Carrying a lower bound's operators from one geometry to the next: the π electrons of the molecule O=CC=S

The molecule C₂H₂OS (SMILES O=CC=S, with its heavy atoms numbered from the left). Bond lengths in Å: O–C2 1.20; C3–S 1.62. We keep 4 electrons in 4 delocalized RHF/6-31G orbitals, named by their main parts, and freeze the other 34. Filled in the mean field: 1 = p(O) + p(C2) + p(C3), 2 = p(O) − p(C3) − p(S). Empty: 3 = p(O) − p(C2) − p(C3) + p(S), 4 = p(O) − p(C2) + p(C3).

Let a_p and b_p remove an up and a down electron from orbital p, and E_pq = a_p†a_q + b_p†b_q. Then H = Σ h_pq E_pq + ½ Σ (pq|rs) (E_pq E_rs − δ_qr E_ps) is defined by these rounded integrals, with h_pq = h_qp and (pq|rs) = (qp|rs) = (rs|pq). Any others are set to zero. That can drop small repulsion integrals, apart from their mean field, which we add to h. With that and the rounding, this H is only a model of the active space. Energies are in millihartree.
h11 = −1504, h22 = −1237, h33 = −1112, h44 = −1057, h12 = −55, h13 = 16, h14 = −16, h23 = −108, h24 = 6, h34 = −80
(11|11) = 475, (11|22) = 260, (11|33) = 305, (11|44) = 434, (22|22) = 350, (22|33) = 340, (22|44) = 288, (33|33) = 356, (33|44) = 338, (44|44) = 460
(12|12) = 67, (13|13) = 65, (14|14) = 104, (23|23) = 99, (24|24) = 46, (34|34) = 101
(11|12) = 93, (11|13) = 31, (11|14) = 25, (11|23) = 82, (11|24) = 19, (11|34) = 106, (22|12) = −38, (22|13) = −9, (22|14) = 12, (22|23) = −13, (22|24) = −16, (22|34) = −51, (33|12) = −22, (33|13) = −19, (33|14) = 9, (33|23) = 20, (33|24) = −23, (33|34) = −33, (44|12) = 46, (44|13) = −22, (44|14) = −25, (44|23) = 76, (44|24) = −21, (44|34) = 65
(12|13) = 42, (12|14) = 28, (12|23) = 29, (12|24) = 33, (12|34) = 73, (13|14) = 58, (13|23) = −12, (13|24) = 48, (13|34) = 35, (14|23) = 34, (14|24) = 26, (14|34) = −3, (23|24) = −29, (23|34) = 18, (24|34) = 38

E₀ is the lowest energy of this finite-basis H for 4 electrons with total spin 0. ⟨H⟩ is linear in the moments γ_pq = ⟨E_pq⟩ and Γ(pq|rs) = ⟨E_pq E_rs⟩ − δ_qr γ_ps, the spin-free one- and two-electron reduced density matrices (RDMs). As H is real, we can take the state to be real, with γ_pq = γ_qp and Γ(pq|rs) = Γ(rs|pq) = Γ(qp|sr). Minimizing ⟨H⟩ over all values of the moments that meet a chosen set of necessary conditions is a semidefinite program, and gives a lower bound (the variational 2-RDM method, or bootstrap).

Our operators are the excitations E_pq, the triplet excitations M_pq = √6 b_p†a_q, the singlet pairs S_pq = b_q a_p + b_p a_q, the triplet pairs T_pq = √6 a_q a_p, the hole pairs S† and T†, and c_p = √2 a_p and c†. The square roots only clear fractions. Averaging a state over all directions of its spin leaves γ and Γ unchanged, so we always do so, for trial states too. Then γ and Γ determine the averages of our operators' products, through ⟨a_p†a_q⟩ = γ_pq/2, ⟨a_p†b_r†b_s a_q⟩ = [2Γ(pq|rs) + Γ(ps|rq)]/6 and ⟨a_p†a_r†a_s a_q⟩ = [Γ(pq|rs) − Γ(ps|rq)]/6, and the same with a and b exchanged.

The N-representability conditions that we impose are:
- Sum rules, two for the number of electrons and one for the total spin: Σ γ_pp = 4, Σ_r Γ(pq|rr) = 3γ_pq and Σ_r Γ(pr|rq) = 0.
- The square O†O has ⟨O†O⟩ ≥ 0 for every real combination O of the operators in a chosen basis, so that their moment matrix ⟨A†B⟩ is positive semidefinite. It has a block for each type of operator, and the constant 1 counts as type E. Complete blocks give the P (S, T), Q (S†, T†) and G (E, M) conditions.

For a cubic operator O, the three-body terms cancel in the anticommutator {O†, O} = O†O + OO†, which we take as its square. So ⟨{O†, O}⟩ ≥ 0 is one more condition on the same moments (Erdahl). Cubic operators in the basis get blocks of their own, with entries ⟨{A†, B}⟩. The blocks Ec and Ma hold the products E_pq c_r (spin 1/2) and M_pq a_r (spin 3/2), and if complete they give the T2 condition. Sc and Ta hold S_pq c_r (spin 1/2) and T_pq a_r (spin 3/2), and give T1. Not all are independent, as S_pq c_r + S_qr c_p + S_rp c_q = 0.

This H is small enough to diagonalize, so we do that first. To make a trial state, we take the main kets of the exact lowest state, and optimize and round their amplitudes. This trial state, which we don't normalize, gives an upper bound. In its kets, pq creates the singlet pair a_p†b_q† + a_q†b_p†, and pp creates a_p†b_p†.
ψ = 1000|11 22⟩ − 231|11 33⟩ − 118|22 44⟩ − 81|22 33⟩ + 80|12 34⟩ − 75|22 34⟩ + 51|11 34⟩ + 47|33 44⟩ − 43|11 44⟩ − 26|11 24⟩ + 26|12 44⟩ − 21|13 22⟩ + 21|14 23⟩ − 15|14 22⟩ + 13|24 33⟩ − 12|12 33⟩ + 9|11 23⟩ + 5|14 33⟩ − 4|13 44⟩
Its energy is U ≈ −3818.849, and its correlation energy, counted from its first ket, is 68. The orbitals hold 1.92, 1.87, 0.15 and 0.07 electrons, each rounded separately. By the gap we mean U minus the lower bound, and by a gain or loss a rise or fall of the lower bound. We also use E₀ to judge our progress and decide when to stop.

We start with every linear and quadratic operator in the basis. The bound is then −3819.765.

At each step we look for single operators or small groups that would rule out the current minimizer, and shortlist them, mainly by cheap estimates that use ψ. We try each candidate by solving again, and keep the one that raises the bound most per operator. Those that we show or work through are picked afterwards: the winner, and a sample that favours large gains and violations. Choices are made before rounding, and ties or very near ties are broken arbitrarily. Gains, losses and computed bounds follow from the rounded gaps, so a very small gain or loss shows as zero. Moments, matrix entries, weights and other diagnostics are each rounded from unrounded values, so they can disagree in the last digits, or show as zero when small. Numbers are computed in floating point unless they are called proved. Proved bounds are rounded outwards, and the windows between them come from the printed numbers, as do percentages. By the minimizer we mean the optimal moments, taken near their analytic centre if they aren't unique.

In tables, O combines the new operators, and perhaps some already in the basis, so that its square has a negative average at the minimizer.

Steps 1 to 5, showing only what we keep:
step | gap | add | O | ⟨{O†, O}⟩ | in ψ | gain
1 | 0.916 | S11c4, S22c4, S23c1, S24c1 | S23c1 + S24c1 + 0.6 S11c4 − 0.3 S22c4 | −0.033 | 0.010 | 0.197
2 | 0.719 | S12c4, S13c4 | S12c4 − 0.7 S11c4 + 0.4 S13c4 + 0.4 S22c4 | −0.0055 | 0.0040 | 0.109
3 | 0.610 | S33c4 | S23c1 − 0.8 S12c4 − 0.46 S22c4 + 0.3 S11c4 − 0.06 S33c4 | −0.0039 | 0.0015 | 0.083
4 | 0.527 | S14c3 | S14c3 − 0.6 S12c4 − 0.6 S13c4 − 0.5 S24c1 + 0.03 S33c4 | −0.0062 | 0.0028 | 0.082
5 | 0.445 | S44c1 | S14c3 − 0.4 S13c4 − 0.4 S23c1 − 0.3 S44c1 + 0.02 S33c4 | −0.0027 | 0.0031 | 0.082

With 9 operators added, the gap is 0.363. We stop here, because the gap is small enough. Complete blocks would leave 0.003. We try removing each cubic operator in turn, but drop none.

The dual solution is a certificate: it writes ⟨H⟩ as the bound plus nonnegative terms, such as weighted squares. A term's slack is its value in ψ, so the slacks add up to the gap and show where the bound, or ψ, falls short. In a tight certificate, an operator's square can therefore have a large weight only if the operator nearly annihilates ψ. A certificate's split into squares isn't unique, so squares that we quote in different places can come from different splits.

The sum-of-squares certificate for the conditions that we chose, rounded to rational numbers and verified in exact arithmetic, proves E₀ ≥ −3819.213. These are some of its main squares:
weight | operator | slack
79 | E34 − 0.95 E22 − 0.77 E33 + 1.51 + … | 0.045
54 | S11† + 0.73 S22† + 0.25 S33† + 0.18 S14† + … | 0.034
26 | S14c3 − 0.51 S23c1 − 0.45 S13c4 − 0.38 S24c1 + … | 0.034
18 | S12c4 − 0.74 S11c4 + 0.59 S22c4 − 0.4 S23c1 + … | 0.015
To see why S22† and S33† go together, note that S22†|11 33⟩ = S33†|11 22⟩. These kets have amplitudes −231 and 1000 in ψ, so they cancel in S22† + 0.23 S33†. Its square averages to 0.028 in ψ, against 0.22 for S22† alone.
Since S14c3 takes an electron from the nearly empty orbital 4, and its adjoint puts an electron into the nearly full orbital 1, both nearly annihilate ψ, and its square averages to only 0.022 there.
Since S12c4 takes an electron from the nearly empty orbital 4, and its adjoint puts an electron into the nearly full orbital 1, both nearly annihilate ψ, and its square averages to only 0.077 there.

With the trial state, we have proved −3819.213 ≤ E₀ ≤ −3818.849, a window of 0.364, or 0.54% of ψ's correlation energy. Our earlier diagonalization gave E₀ ≈ −3818.852, so the lower bound is off by 0.361 and the upper by 0.003.

The next geometry: the π electrons of the molecule O=CC=S with its C3–S bond stretched to 1.85 Å. The orbitals are now 1 = p(O) + p(C2), 2 = p(O) − p(C3) − p(S), 3 = p(O) − p(C2) − p(C3) + p(S), 4 = p(O) − p(C2) + p(C3). We number each geometry's orbitals to match the last as well as we can, by their names, integrals and mean-field density, and carry each operator over by those numbers. H now has these integrals:
h11 = −1491, h22 = −1148, h33 = −1103, h44 = −1041, h12 = −46, h13 = −2, h14 = −14, h23 = −102, h24 = −9, h34 = −80
(11|11) = 506, (11|22) = 222, (11|33) = 296, (11|44) = 450, (22|22) = 348, (22|33) = 328, (22|44) = 257, (33|33) = 357, (33|44) = 333, (44|44) = 473
(12|12) = 40, (13|13) = 61, (14|14) = 112, (23|23) = 104, (24|24) = 35, (34|34) = 94
(11|12) = 80, (11|13) = 48, (11|14) = 30, (11|23) = 85, (11|24) = 26, (11|34) = 111, (22|12) = −33, (22|13) = −15, (22|14) = 4, (22|23) = −29, (22|24) = −14, (22|34) = −54, (33|12) = −17, (33|13) = −21, (33|14) = 9, (33|23) = 32, (33|24) = −27, (33|34) = −39, (44|12) = 36, (44|13) = −11, (44|14) = −30, (44|23) = 85, (44|24) = −12, (44|34) = 64
(12|13) = 39, (12|14) = 29, (12|23) = 17, (12|24) = 25, (12|34) = 53, (13|14) = 63, (13|23) = −10, (13|24) = 38, (13|34) = 41, (14|23) = 23, (14|24) = 21, (14|34) = 3, (23|24) = −30, (23|34) = 7, (24|34) = 41

As before, we first diagonalize H and make a trial state:
ψ = 500|11 22⟩ − 152|11 33⟩ − 64|22 44⟩ − 41|22 34⟩ + 39|12 34⟩ − 36|22 33⟩ + 30|11 34⟩ + 28|11 23⟩ + 28|33 44⟩ − 15|11 24⟩ − 15|11 44⟩ + 14|14 23⟩ − 12|13 22⟩ + 9|12 44⟩ + 9|24 33⟩ − 7|14 22⟩ − 4|23 44⟩ + 3|14 33⟩ − 2|13 44⟩
Its energy is U ≈ −3690.960, and its correlation energy, counted from its first ket, is 75. The orbitals hold 1.92, 1.80, 0.21 and 0.07 electrons.

With the same 9 cubic operators, the bound is −3691.455 and the gap is 0.495. This is what removing some of them would lose, for the last H and for this one:
operator | loss before | loss now
S11c4 | 0.321 | 0.456
S12c4 | 0.149 | 0.159
S13c4 | 0.174 | 0.189
S14c3 | 0.128 | 0.257
S22c4 | 0.346 | 0.365
S23c1 | 0.099 | 0.088
S24c1 | 0.094 | 0.208
S33c4 | 0.147 | 0.126
S44c1 | 0.082 | 0.221

We add nothing here, because the gap is small enough. Complete blocks would leave 0.011. We try removing each cubic operator in turn, but drop none.

The sum-of-squares certificate for the conditions that we chose, rounded to rational numbers and verified in exact arithmetic, proves E₀ ≥ −3691.455. These are some of its main squares:
weight | operator | slack
89 | E22 − 0.89 E34 + 0.8 E33 − 1.62 + … | 0.043
35 | S11† + 0.91 S22† + 0.35 S33† + 0.16 S44† + … | 0.033
29 | S14c3 − 0.6 S24c1 − 0.4 S44c1 − 0.22 S11c4 + … | 0.036
14 | S12c4 − 0.75 S11c4 − 0.45 S24c1 + 0.4 S13c4 + … | 0.023
Note that S22†|11 33⟩ = S33†|11 22⟩. These kets have amplitudes −152 and 500 in ψ, so they cancel in S22† + 0.3 S33†. Its square averages to 0.030 in ψ, against 0.36 for S22† alone.

With the trial state, we have proved −3691.455 ≤ E₀ ≤ −3690.959, a window of 0.496, or 0.66% of ψ's correlation energy. Our earlier diagonalization gave E₀ ≈ −3690.971, so the lower bound is off by 0.484 and the upper by 0.012.

The next geometry: the π electrons of the molecule O=CC=S with its C3–S bond stretched to 2.15 Å. The orbitals are now 1 = p(O) + p(C2), 2 = p(C3) + p(S), 3 = p(O) − p(C2) − p(C3) + p(S), 4 = p(O) − p(C2) + p(C3). H now has these integrals:
h11 = −1455, h22 = −1066, h33 = −1088, h44 = −987, h12 = 33, h13 = −23, h14 = −14, h23 = 62, h24 = 22, h34 = −87
(11|11) = 524, (11|22) = 179, (11|33) = 314, (11|44) = 454, (22|22) = 367, (22|33) = 285, (22|44) = 215, (33|33) = 379, (33|44) = 357, (44|44) = 475
(12|12) = 19, (13|13) = 69, (14|14) = 114, (23|23) = 84, (24|24) = 22, (34|34) = 106
(11|12) = −56, (11|13) = 66, (11|14) = 32, (11|23) = −76, (11|24) = −23, (11|34) = 117, (22|12) = 24, (22|13) = −17, (22|14) = −3, (22|23) = 59, (22|34) = −50, (33|12) = 8, (33|13) = −22, (33|14) = 13, (33|23) = −59, (33|24) = 29, (33|34) = −45, (44|12) = −23, (44|13) = −3, (44|14) = −31, (44|23) = −82, (44|24) = 9, (44|34) = 55
(12|13) = −31, (12|14) = −24, (12|23) = 9, (12|24) = 13, (12|34) = −36, (13|14) = 70, (13|23) = 5, (13|24) = −28, (13|34) = 52, (14|23) = −14, (14|24) = −14, (14|34) = 7, (23|24) = −23, (23|34) = 4, (24|34) = −38

As before, we first diagonalize H and make a trial state:
ψ = 1000|11 22⟩ − 280|11 33⟩ − 143|11 23⟩ − 126|22 44⟩ − 92|22 34⟩ − 89|22 33⟩ − 67|12 34⟩ + 51|11 34⟩ + 49|33 44⟩ + 38|11 24⟩ − 27|14 23⟩ − 25|13 22⟩ + 22|23 44⟩ − 21|24 33⟩ − 16|11 44⟩ − 11|12 44⟩ − 10|12 33⟩ − 10|14 22⟩ − 4|13 44⟩ + 4|14 33⟩
Its energy is U ≈ −3538.434, and its correlation energy, counted from its first ket, is 65. The orbitals hold 1.91, 1.80, 0.22 and 0.07 electrons.

With the same 9 cubic operators, the bound is −3539.174 and the gap is 0.740. This is what removing some of them would lose, for the last H and for this one:
operator | loss before | loss now
S11c4 | 0.456 | 0.250
S12c4 | 0.159 | 0.060
S13c4 | 0.189 | 0.094
S14c3 | 0.257 | 0.090
S22c4 | 0.365 | 0.126
S23c1 | 0.088 | 0.081
S24c1 | 0.208 | 0.109
S33c4 | 0.126 | 0.027
S44c1 | 0.221 | 0.143

If a square averages to −v at the minimizer, forcing it up to zero should raise the bound by about kv²/2, where k is its stiffness. A new operator often gains more than that, since it allows other squares too. One extra solve gives the stiffness of every square: 1/k = gᵀ(∇²Φ)⁻¹g, where g is the gradient of that average with respect to the independent moments, and Φ = −μ Σ log det is the interior-point solver's barrier, summed over the blocks and scalar inequalities, at the central path's point with μ = gap/200.

Step 1. The gap is 0.740. We try 19 candidates, and show 6.
Terms with most slack, taking at most one from each block: the square of E13 + 0.78 E14 + 0.46 E34 + 0.37 E23 + … with weight 66 has 0.24; the square of M14 + 0.18 M13 − 0.15 M41 − 0.15 M33 + … with weight 54 has 0.15; the square of S24c1 − 0.65 S11c4 + 0.34 S14c3 + 0.33 S13c4 + … with weight 16 has 0.08.
(a) The minimizer has Γ(11|22) = 3.436 (3.454 in ψ) and γ33 = 0.223 (0.218 in ψ). For A = S23c1, B = S22c1 and C = S44c1,
⟨{A†, A}⟩ = 4 − 2γ11 − 2γ22 − 2γ33 + Γ(11|22) + Γ(11|33) + 2Γ(22|33) + 2Γ(23|32) = 0.1494
⟨{A†, B}⟩ = −4γ23 + 2Γ(11|23) + 4Γ(22|23) = −1.0052, ⟨{B†, B}⟩ = 8 − 4γ11 − 8γ22 + 4Γ(11|22) + 4Γ(22|22) = 6.71
⟨{A†, C}⟩ = 4Γ(24|34) = 0.031, ⟨{B†, C}⟩ = 4Γ(24|24) = −0.158, ⟨{C†, C}⟩ = 8 − 4γ11 − 8γ44 + 4Γ(11|44) + 4Γ(44|44) = 0.07
So O = A + 0.15B − 0.1C has ⟨{O†, O}⟩ = −0.0019, against 0.0028 in ψ.
Adding S22c1 would give the enlarged matrix the lowest eigenvalue −0.0047, whose eigenvector's square has stiffness 3900, which suggests a gain of 0.043. It gains 0.063.
(b) The minimizer has γ33 = 0.223 (0.218 in ψ) and Γ(33|44) = 0.036 (0.041 in ψ). For A = S14c3, B = S24c3, C = S13c4 and D = S33c4,
⟨{A†, A}⟩ = 4 − 2γ11 − 2γ33 − 2γ44 + Γ(11|33) + 2Γ(11|44) + 2Γ(14|41) + Γ(33|44) = 0.0189
⟨{A†, B}⟩ = −2γ12 + Γ(12|33) + 2Γ(12|44) + 2Γ(14|42) = −0.0196, ⟨{B†, B}⟩ = 4 − 2γ22 − 2γ33 − 2γ44 + Γ(22|33) + 2Γ(22|44) + 2Γ(24|42) + Γ(33|44) = 0.096
⟨{A†, C}⟩ = −2 + γ11 + γ33 + γ44 − Γ(11|33) − Γ(11|44) − Γ(13|31) − Γ(14|41) + Γ(34|43) = 0.0162, ⟨{B†, C}⟩ = γ12 − Γ(12|33) − Γ(12|44) − Γ(13|32) − Γ(14|42) = −0.0122, ⟨{C†, C}⟩ = 4 − 2γ11 − 2γ33 − 2γ44 + 2Γ(11|33) + Γ(11|44) + 2Γ(13|31) + Γ(33|44) = 0.053
⟨{A†, D}⟩ = 2γ13 − 2Γ(13|33) − 2Γ(13|44) − 2Γ(14|43) = −0.106, ⟨{B†, D}⟩ = 2γ23 − 2Γ(23|33) − 2Γ(23|44) − 2Γ(24|43) = −0.505, ⟨{C†, D}⟩ = −4γ13 + 4Γ(13|33) + 2Γ(13|44) = 0.185, ⟨{D†, D}⟩ = 8 − 8γ33 − 4γ44 + 4Γ(33|33) + 4Γ(33|44) = 6.71
So O = A + 0.5B − 0.4C + 0.06D has ⟨{O†, O}⟩ = −0.0040, against 0.0018 in ψ.
Adding S24c3 would give eigenvalue −0.0076 and stiffness 7400, so we expect 0.21. It gains 0.253.
Gains from other candidates: S11c2 → 0.008; S13c2 → 0.031; S22c3 → 0.103; S23c4 and S33c1 → 0.167.
We keep S24c3. Note that (S24c3)†|11 23⟩ = 0.5 (S33c4)†|11 22⟩. These kets have amplitudes −143 and 1000 in ψ, so they cancel in the adjoint of S24c3 + 0.071 S33c4. Its square averages to 0.060 in ψ, against 0.10 for S24c3 alone. The new certificate has S24c3 in the square of S14c3 + 0.88 S24c3 − 0.81 S13c4 − 0.68 S24c1 − 0.33 S12c4 + 0.14 S33c4 + …, with weight 17, and its cross terms with S24c3 supply −11 of the coefficient −34 of Γ(13|22) in ⟨H⟩.

Step 2. The gap is 0.487. We try 22 candidates, and show 7.
Slack in each block or other part of the certificate, leaving out any that rounds to zero: E 0.152, M 0.114, S 0.017, S† 0.100, Sc 0.104.
add | lowest eigenvector of the enlarged matrix | eigenvalue −v | eigenvector's square in ψ | k | kv²/2 | gain
M21a3, M22a4, M23a4 | M22a4 − 0.1 M23a4 − 0.1 M21a3 | −0.0018 | 0.0050 | 6100 | 0.010 | 0.010
S11c3 | 0.5 S13c4 − 0.5 S12c4 + 0.5 S24c1 + 0.1 S11c3 + … | −0.0031 | 0.0025 | 5600 | 0.027 | 0.059
S11c3, S23c4, S44c3 | 0.6 S12c4 − 0.4 S24c1 − 0.4 S23c4 − 0.3 S11c4 + … | −0.0083 | 0.0019 | 1900 | 0.065 | 0.198
S11c3, S44c3 | 0.6 S12c4 − 0.5 S24c1 − 0.4 S11c4 + 0.3 S14c3 + … | −0.0067 | 0.0011 | 2000 | 0.045 | 0.107
S22c3 | 0.6 S12c4 − 0.4 S13c4 − 0.3 S22c3 + 0.3 S11c4 + … | −0.00067 | 0.0010 | 10000 | 0.002 | 0.008
S23c4 | 0.7 S23c4 − 0.4 S11c4 − 0.4 S24c3 − 0.3 S12c4 + … | −0.0037 | 0.0012 | 5500 | 0.038 | 0.056
S33c1 | 0.5 S24c3 − 0.4 S13c4 − 0.4 S23c1 + 0.3 S33c1 + … | −0.0024 | 0.00062 | 5400 | 0.016 | 0.024
We keep S11c3, S23c4 and S44c3. Note that (S11c4)†|22 34⟩ = −(S44c3)†|11 22⟩. These kets have amplitudes −92 and 1000 in ψ, so they cancel in the adjoint of S11c4 − 0.092 S44c3. Its square averages to 0.079 in ψ, against 0.14 for S11c4 alone.

With 4 operators added, the gap is 0.289. We stop here, because the gap is small enough. Complete blocks would leave 0.002. We try removing each cubic operator in turn, but drop none.

The sum-of-squares certificate for the conditions that we chose, rounded to rational numbers and verified in exact arithmetic, proves E₀ ≥ −3538.724. These are some of its main squares:
weight | operator | slack
90 | S22† + 0.51 S23† + 0.36 S12† + 0.21 S33† + … | 0.011
50 | S12c4 + 0.23 S24c1 − 0.21 S14c3 − 0.2 S23c4 + … | 0.011
27 | S14c3 − 0.66 S23c4 + 0.4 S24c3 − 0.35 S44c1 + … | 0.031
24 | S13c4 − 0.69 S44c1 + 0.56 S24c1 − 0.52 S23c4 + … | 0.042
Note that S22†|11 33⟩ = S33†|11 22⟩. These kets have amplitudes −280 and 1000 in ψ, so they cancel in S22† + 0.28 S33†. Its square averages to 0.020 in ψ, against 0.29 for S22† alone.

With the trial state, we have proved −3538.724 ≤ E₀ ≤ −3538.434, a window of 0.290, or 0.45% of ψ's correlation energy. Our earlier diagonalization gave E₀ ≈ −3538.437, so the lower bound is off by 0.287 and the upper by 0.003.

Here is a summary, with the gap that each H has if we give it the final basis, or complete blocks:
C3–S in Å | gap at first | added | dropped | kept | gap then | with the final basis | with complete blocks
1.62 | 0.916 | 9 | 0 | 9 | 0.363 | 0.145 | 0.003
1.85 | 0.495 | 0 | 0 | 9 | 0.495 | 0.198 | 0.011
2.15 | 0.740 | 4 | 0 | 13 | 0.289 | 0.289 | 0.002